3-state Potts model on the Cairo pentagonal lattice, with J₁, J₂ and J₄

The infinite Cairo pentagonal lattice has sites (0,0), (4,4) of type A and (1,−3), (−3,−1), (3,1), (−1,3) of type B, repeated with periods (8,0) and (0,8), with metric R² = x² + y². Each site has one of 3 colours s, and H = Σ J δ(sᵢ, sⱼ), counting each pair once, with couplings labelled by symmetry class.

class | R² | example | pairs per site
1 | 8 | (5,−1) to (3,1), B–B | 1/3
2 | 10 | (0,0) to (3,1), A–B | 4/3
4 | 26 | (0,0) to (1,5), A–B | 4/3

Bound the ground-state energy per site, E₀, for (J₁, J₂, J₄) = (−5, 3, −2), (−3, −1, 1) and (6, −4, 1).

With spatial averages P = ⟨δ(sᵢ, sⱼ)⟩, the energy per site is E = (1/3)J₁P₁ + (4/3)J₂P₂ + (4/3)J₄P₄. An inequality that holds in every state of a small cluster can be averaged over all the cluster's symmetry images. That makes it a linear constraint on these moments in any configuration, periodic or not. Below, a, b, c, … are the values on a cluster's sites, in order, and brackets give the classes of their pairs. Each step adds a constraint that the last optimum violates, and minimizes E again. The steps were picked from a wider search, with the final certificate known.

For (−5, 3, −2), E = −(5/3)P₁ + 4P₂ − (8/3)P₄. Term by term, E ≥ −13/3 at the moments (P₁, P₂, P₄) = (1, 0, 1).
On the triangle a (5,−1), b (0,0), c (3,1) [ac in class 1; bc in 2; ab in 4], weights −1, 1, 1 give ⟨Σ N²⟩ = 3 − 2P₁ + 2P₂ − 2P₄ ≥ 1, or L₁ = 1 − P₁ + P₂ − P₄ ≥ 0. Here N is the total weight of the sites of one colour, and 3 integers with a given sum have the least Σ N² when as equal as possible. It was −1 at the last optimum; now linear programming gives E ≥ −8/3 at (0, 0, 1).
On the 4-site cluster a (0,0), b (5,−1), c (4,4), d (−1,3) [da in 2; ab, bc, cd in 4], one of a = b, b = c, c = d, d ≠ a must fail. Their failure rates obey 3(1 − P₄) + (P₂) ≥ 1, or L₂ = 2 + P₂ − 3P₄ ≥ 0. It was −1; now E ≥ −7/3 at (1/3, 0, 2/3).
On a (5,−1), b (0,0), c (3,1), d (−1,3), e (1,5) [ac, de in 1; bc, bd in 2; cd, ce in a further class 3, with R² = 20; ab, be in 4; ad, ae in a further class 7, with R² = 52], weights −1, 2, 1, 1, −1 give ⟨Σ N²⟩ = 8 − 4P₁ + 8P₂ − 8P₄ ≥ 1+1, or L₃ = 3 − 2P₁ + 4P₂ − 4P₄ ≥ 0. It was −1/3; now E ≥ −13/6 at (1/2, 0, 1/2).
The certificate is E + 13/6 = (2/3)L₁ + (1/2)L₃ + (4/3)P₂, in which no term is negative. From above, a search of periodic cells suggests colour 1 where x − y ≡ 4, 12 mod 16; colour 2 for 0, 6, 10; otherwise colour 3 (12-site cell). Per cell 2 of 4, 0 of 16 and 8 of 16 pairs are alike, which matches the optimum, so E₀ = −13/6.
Relative to the ordering energy (a uniformly random configuration’s energy minus this one’s), −1/9 + 13/6 = 37/18, the gap went 105%, 24%, 8.1%, 0, and dropping one constraint reopens it to 8.1% (L₁) or 8.1% (L₃). For general couplings the multipliers are (4J₄ − 2J₁)/3 on L₁, (J₁ − 4J₄)/6 on L₃ and (4J₂ + 4J₄)/3 on P₂. Varying J₄ alone, the proof holds for −5/2 ≤ J₄ ≤ −5/4. Above −5/4 the structure is beaten by colour 1 where x ≡ 4 mod 8; colour 2 for 0; otherwise colour 3 (6-site cell), with moments (1, 0, 0).

For (−3, −1, 1), E = −P₁ − (4/3)P₂ + (4/3)P₄. With L₁ to L₃, E ≥ −7/3 at (1, 1, 0).
On the sites of L₁, weights 1, 1, −1 give ⟨Σ N²⟩ = 3 − 2P₁ − 2P₂ + 2P₄ ≥ 1, or L₄ = 1 − P₁ − P₂ + P₄ ≥ 0. It was −1; now E ≥ −4/3 at (0, 1, 0).
On a (4,4), b (3,1), c (0,0), d (−1,3) [ab, bc, cd in 2; da in 4], one of a = b, b = c, c = d, d ≠ a must fail. Their failure rates obey 3(1 − P₂) + (P₄) ≥ 1, or L₅ = 2 − 3P₂ + P₄ ≥ 0. It was −1; now E ≥ −11/9 at (1/3, 2/3, 0).
On the sites of L₃, weights 1, 2, −1, −1, 1 give ⟨Σ N²⟩ = 8 − 4P₁ − 8P₂ + 8P₄ ≥ 1+1, or L₆ = 3 − 2P₁ − 4P₂ + 4P₄ ≥ 0. It was −1/3; now E ≥ −7/6 at (1/2, 3/4, 1/4).
The certificate is E + 7/6 = (2/3)L₄ + (1/6)L₆. Take colour 1 where x − y ≡ 0, 2, 4, 14 mod 16; otherwise colour 2 (12-site cell). Per cell 2 of 4, 12 of 16 and 4 of 16 pairs are alike, which matches the optimum, so E₀ = −7/6.
Relative to the ordering energy, −1/3 + 7/6 = 5/6, the gap went 140%, 20%, 6.7%, 0, and dropping one constraint reopens it to 20% (L₄) or 6.7% (L₆). The simpler choice of colour 1 where x ≡ 4 mod 8; colour 2 for 0; otherwise colour 3 (6-site cell) has moments (1, 0, 0), so the certificate's nonzero term is L₆ = 1, and it lies (1/6)·1 = 1/6 above the lower bound.

For (6, −4, 1), E = 2P₁ − (16/3)P₂ + (4/3)P₄. With L₁ to L₆, E ≥ −4 at (0, 1, 1).
On the sites of L₁, weights 1, −1, 1 give ⟨Σ N²⟩ = 3 + 2P₁ − 2P₂ − 2P₄ ≥ 1, or L₇ = 1 + P₁ − P₂ − P₄ ≥ 0. It was −1; now E ≥ −11/3 at (0, 3/4, 1/4).
The certificate is E + 11/3 = (5/3)L₅ + (1/3)L₇ + (5/3)P₁. Take colour 1 at (1,−3), (−3,−1), (5,−1), (0,0), (−1,3), (−4,4); otherwise colour 2, with periods (8,8), (8,−8) (12-site cell). Per cell 0 of 4, 12 of 16 and 4 of 16 pairs are alike, which matches the optimum, so E₀ = −11/3.
Relative to the ordering energy, −2/3 + 11/3 = 3, the gap went 11%, 0, and dropping one constraint reopens it to 28% (L₅) or 11% (L₇). As P₄ = 1/4 + (1/4)L₅ − (3/4)L₇ + (3/4)P₁, any configuration within ε of E₀ has 1/4 − (9/4)ε ≤ P₄ ≤ 1/4 + (9/20)ε.

The searches whose results were kept took under 0.01 s, with candidate clusters and inequalities already listed.